Bound states of a waveguide junction with three leads

↑ · ↑ · · ·
A B C · · ·
· D E F G ·
H I · J K L
M N · O · ·
P · · Q R ·
· · · · ↓ ·

The lettered columns are 1, 2, 2, 2, 2 and 2 wide, and the rows, from the top, 3, 1, 2, 3 and 2 high. Each arrow continues its row or column to infinity. With hard walls, bound the eigenvalues λₙ of −∇² below the continuum.

Bounds are rounded outwards (lower ones down, upper ones up). Gaps and binding energies come from the printed numbers.

The leads are 1 and 2 wide, so the continuum's edge is π²/4 = 2.467401. Cutting off the leads and separating these pieces, with Neumann conditions on all sides that aren't entirely wall, can only lower any level that lies below the edge:

piece | size | hard on | levels/π²
ABC | 5×3 | left, right | (1/5)² + 0 = 1/25; (1/5)² + (1/3)² = 34/225; (2/5)² + 0 = 4/25; too high: (2/5)² + (1/3)² = 61/225
D | 2×1 | left | (1/4)² + 0 = 1/16; too high: (3/4)² + 0 = 9/16
E | 2×1 | bottom | too high: 0 + (1/2)² = 1/4
F | 2×1 | top | too high: 0 + (1/2)² = 1/4
GK | 2×3 | bottom, top | 0 + (1/3)² = 1/9; too high: (1/2)² + (1/3)² = 13/36
HIMN | 3×5 | left, right | (1/3)² + 0 = 1/9; (1/3)² + (1/5)² = 34/225; too high: (1/3)² + (2/5)² = 61/225
J | 2×2 | left | (1/4)² + 0 = 1/16; too high: (1/4)² + (1/2)² = 5/16
L | 2×2 | right, bottom, top | too high: (1/4)² + (1/2)² = 5/16
O | 2×3 | left, right | too high: (1/2)² + 0 = 1/4
P | 1×2 | left, right, bottom | too high: 1 + (1/4)² = 17/16
QR | 4×2 | left, right | (1/4)² + 0 = 1/16; too high: (1/2)² + 0 = 1/4

With nine values below 1/4, at most nine levels lie there. Hard walls around BCDE (4×4, with 1/8), FGJK (4×3, with 25/144) and HIMN (3×5, with 34/225) prove at least three.

Cut each lead off. A hard wall at the cut raises the levels. A Robin wall with the coefficient κ = √(t − ε), where t is that lead's threshold, can only lower any level that lies below the energy ε. With ε at the edge, finite elements (Lehmann–Goerisch from below, Ritz from above) bracket the count:

lead kept, in widths | Robin levels ≥ | hard levels ≤ | count | time
0 | 0.9346, 1.426, 1.470, 1.926, 2.031, 2.297, 2.552 | 1.013, 1.432, 1.471, 2.280, 2.330, 2.344, 2.625 | 6 | 0.9 s
1/2 | 0.9747, 1.428, 1.470, 2.081, 2.120, 2.299, 2.552 | 0.9804, 1.430, 1.471, 2.192, 2.197, 2.304, 2.596 | 6 | 0.7 s
3/2 | 0.9774, 1.429, 1.470, 2.124, 2.150, 2.300, 2.531 | 0.9776, 1.430, 1.471, 2.136, 2.159, 2.302, 2.578 | 6 | 0.8 s

Putting ε at each level gives the lower bounds below, and trial tails that decay at the rate κ give the upper ones. Binding is the edge minus the upper bound.

n | widest lead's κ | lower | upper | binding/edge | gap/binding
1 | 1.22 | 0.977521 | 0.977531 | 60.4% | 0.00067%
2 | 1.018 | 1.42916 | 1.42917 | 42.1% | 0.00096%
3 | 0.9985 | 1.47013 | 1.47015 | 40.4% | 0.0020%
4 | 0.581 | 2.12960 | 2.12966 | 13.7% | 0.018%
5 | 0.5594 | 2.15431 | 2.15437 | 12.7% | 0.019%
6 | 0.408 | 2.30075 | 2.30082 | 6.75% | 0.042%

So exactly six levels lie below the edge. The maps give the trial probabilities in percent (uncertified), with the sign of ψ, or ± where both signs matter.

n = 1, with 1% in the leads:
 2 52 33  ·  ·  ·
 ·  7  3 <1 <1  ·
<1  2  · <1 <1 <1
<1 <1  · <1  ·  ·
<1  ·  · <1 <1  ·

n = 2, with under 1% in the leads:
 <1  −1  −1   ·   ·   ·
  ·  +1  <1  <1  <1   ·
 +7 +31   ·  <1  <1  <1
+12 +47   ·  <1   ·   ·
 <1   ·   ·  <1  <1   ·

n = 3, with under 1% in the leads:
 <1  <1  <1   ·   ·   ·
  ·  <1  <1  +7  +8   ·
 <1  <1   · +40 +40  +2
 <1  <1   ·  +3   ·   ·
 <1   ·   ·  <1  <1   ·

n = 4, with 13% in the leads:
 <1  <1  <1   ·   ·   ·
  ·  <1  <1  <1  <1   ·
 <1  <1   ·  <1  <1  <1
 <1  <1   · +12   ·   ·
 <1   ·   · +37 +38   ·

n = 5, with 9% in the leads:
 −3 ±18 +37   ·   ·   ·
  · −11  <1  <1  <1   ·
 −1  −9   ·  <1  <1  <1
 +3  +9   ·  <1   ·   ·
 <1   ·   ·  <1  <1   ·

n = 6, with under 1% in the leads:
 +9 +34 −13   ·   ·   ·
  ·  −6  −5  <1  <1   ·
 −2 −15   ·  <1  <1  <1
 +3 +13   ·  <1   ·   ·
 <1   ·   ·  <1  <1   ·